The equation of state of the t–J–V model on a chain with triangles, four-rings and four sites per cell

Spin-½ electrons move on an infinite one-dimensional lattice with sites A, B, C and D in each cell, and the operators c are projected so that no site is doubly occupied. Each cell's bonds, with the far end's cell offset in brackets, are of five types:
  α: A–B, A–C
  β: A–D
  γ: B–C
  δ: A–B(1), C–A(1)
  ζ: B–C(1)
Coordination numbers are 5 for A, 4 for B and C, and 1 for D.

  H = Σ_bonds [−t T_ij + V n_i n_j + J(S_i·S_j − (1/4) n_i n_j)],

with T_ij = Σ_σ (c†_iσ c_jσ + h.c.), n_i = n_i↑ + n_i↓ and S_i the spin at i. Here t = −1, V = 3 and J = 0.4. Let e(n) be the ground-state energy per site at n electrons per site. What do bounds on it prove about the chemical potential, the charge gap at n = 1/4 and phase separation?

Bounds are rounded outwards (lower ones down, upper ones up), and the lines' intercepts down. Percentages come from the printed numbers.

Lower bounds come from Anderson's argument. In a symmetry-averaged state equivalent terms have equal means, so one cell of H − μ Σ n_i has the same mean as any cluster operator h with the same total coefficient for each type of term. That mean is at least the lowest level of h over all particle numbers. The equivalent sites are B ~ C. The coefficients are optimized on the sites A0 B0 D0 B1 C1, and then on A0 B0 C0 A1 B1 C1 D1 A2 B2 C2, there with T_ij and S_i·S_j allowed on further pairs, in 6 s a point. Sites are named by position, so B1 is site B of cell 1. Upper bounds are from matrix-product states of bond dimension up to 56. The gap between the two is given relative to the energy that the upper bound gains over uncorrelated sites, filled at random.

At n = 1/4, with sites numbered from 1 as listed, the coefficients on five sites, at μ = −0.11, round to
  h = 2 T_12 + T_13 + T_45 + 2 T_14 + T_25 + 0.8 S_1·S_2 + 0.4 S_1·S_3 + 0.4 S_4·S_5 + 0.8 S_1·S_4 + 0.4 S_2·S_5 + 5.8 n_1 n_2 + 2.9 n_1 n_3 + 2.9 n_4 n_5 + 5.8 n_1 n_4 + 2.9 n_2 n_5 + 0.11 n_1 + 0.25 n_2 + 0.24 n_4 − 0.27 n_5 + 0.11 n_3.
With 0, 1, 2, … electrons the lowest levels are about 0.00, −3.154, −3.153, −1.57, 4.51, 19.50. The proved minimum gives e ≥ [−3.1538 − 0.11]/4 ≥ −0.816.

The table's other lower bounds, including all those on 10 sites, come from separate certificates that are not shown. Unless stated otherwise, what follows uses the better lower bound in each row. Each certificate holds at every density, as a line of slope μ below e(n).
n | lower bound, 5 sites | lower bound, 10 sites | upper bound | uncorrelated sites | gap | the better bound's line
1/8 | −0.511 | −0.364 | −0.331 | 0.079 | 8.0% | −0.059 − 2.441n
1/4 | −0.816 | −0.528 | −0.458 | 0.317 | 9.0% | −0.462 − 0.265n
3/8 | −0.802 | −0.500 | −0.419 | 0.714 | 7.1% | −0.715 + 0.573n
1/2 | −0.648 | −0.351 | −0.283 | 1.269 | 4.4% | −1.554 + 2.406n
7/12 | −0.500 | −0.045 | 0.049 | 1.727 | 5.6% | −2.936 + 4.956n
5/8 | −0.342 | 0.199 | 0.278 | 1.982 | 4.6% | −3.815 + 6.422n
3/4 | 0.920 | 1.174 | 1.192 | 2.855 | 1.1% | −7.829 + 12.003n
5/6 | 2.162 | 2.330 | 2.370 | 3.524 | 3.5% | −9.6 + 14.315n
7/8 | 2.813 | 2.940 | 2.973 | 3.886 | 3.6% | −9.997 + 14.785n
Exactly, e(0) = 0.

Since e is convex, its slopes on either side of n lie between those of any chords to a lower and a higher density. The best chords give:
  n = 1/8: μ ≥ (−0.364 − 0)/0.125 ≥ −2.92 and μ ≤ (−0.458 + 0.364)/0.125 ≤ −0.75
  n = 1/4: μ ≥ (−0.528 + 0.331)/0.125 ≥ −1.58 and μ ≤ (−0.419 + 0.528)/0.125 ≤ 0.88
  n = 3/8: μ ≥ (−0.500 + 0.458)/0.125 ≥ −0.34 and μ ≤ (−0.283 + 0.500)/0.125 ≤ 1.74
  n = 1/2: μ ≥ (−0.351 + 0.419)/0.125 ≥ 0.54 and μ ≤ (0.049 + 0.351)/(1/12) ≤ 4.80
  n = 7/12: μ ≥ (−0.045 + 0.283)/(1/12) ≥ 2.85 and μ ≤ (1.192 + 0.045)/(1/6) ≤ 7.43
  n = 5/8: μ ≥ (0.199 + 0.283)/0.125 ≥ 3.85 and μ ≤ (1.192 − 0.199)/0.125 ≤ 7.95
  n = 3/4: μ ≥ (1.174 − 0.278)/0.125 ≥ 7.16 and μ ≤ (2.370 − 1.174)/(1/12) ≤ 14.36
  n = 5/6: μ ≥ (2.330 − 1.192)/(1/12) ≥ 13.65 and μ ≤ (2.973 − 2.330)/(1/24) ≤ 15.44
  n = 7/8: μ ≥ (2.940 − 1.192)/0.125 ≥ 13.98
The charge gap at n = 1/4, the jump of the slope, is at most 0.88 + 1.58 = 2.46. Chords cannot show that it is positive.

If two densities coexist, e is linear between them. That rules out these pairs, and any that enclose them:
  0 and 1/4: mixed with weights 1/2 and 1/2, they have energy at least −0.264, but e(1/8) ≤ −0.331;
  1/8 and 3/8: mixed with weights 1/2 and 1/2, they have energy at least −0.432, but e(1/4) ≤ −0.458;
  3/8 and 7/12: mixed with weights 2/5 and 3/5, they have energy at least −0.227, but e(1/2) ≤ −0.283;
  1/2 and 3/4: mixed with weights 1/2 and 1/2, they have energy at least 0.411, but e(5/8) ≤ 0.278;
  5/8 and 5/6: mixed with weights 2/5 and 3/5, they have energy at least 1.477, but e(3/4) ≤ 1.192.

At a given μ the density minimizes e − μn. A line a + sn and a trial value Φ of e − μn then require a + (s − μ)n ≤ Φ.
  At μ = 1 the state with n = 3/8 reaches −0.794, so n ≥ (−0.794 + 0.462)/(−0.265 − 1) ≥ 0.26 and n ≤ (−0.794 + 1.554)/(2.406 − 1) ≤ 0.55.
  At μ = 4.5 the state with n = 7/12 reaches −2.576, so n ≥ (−2.576 + 1.554)/(2.406 − 4.5) ≥ 0.48 and n ≤ (−2.576 + 3.815)/(6.422 − 4.5) ≤ 0.65.
  At μ = 8 the state with n = 3/4 reaches −4.808, so n ≥ (−4.808 + 3.815)/(6.422 − 8) ≥ 0.62 and n ≤ (−4.808 + 7.829)/(12.003 − 8) ≤ 0.76.
  At μ = 11.5 the state with n = 3/4 reaches −7.433, so n ≥ (−7.433 + 3.815)/(6.422 − 11.5) ≥ 0.71 and n ≤ (−7.433 + 9.600)/(14.315 − 11.5) ≤ 0.77.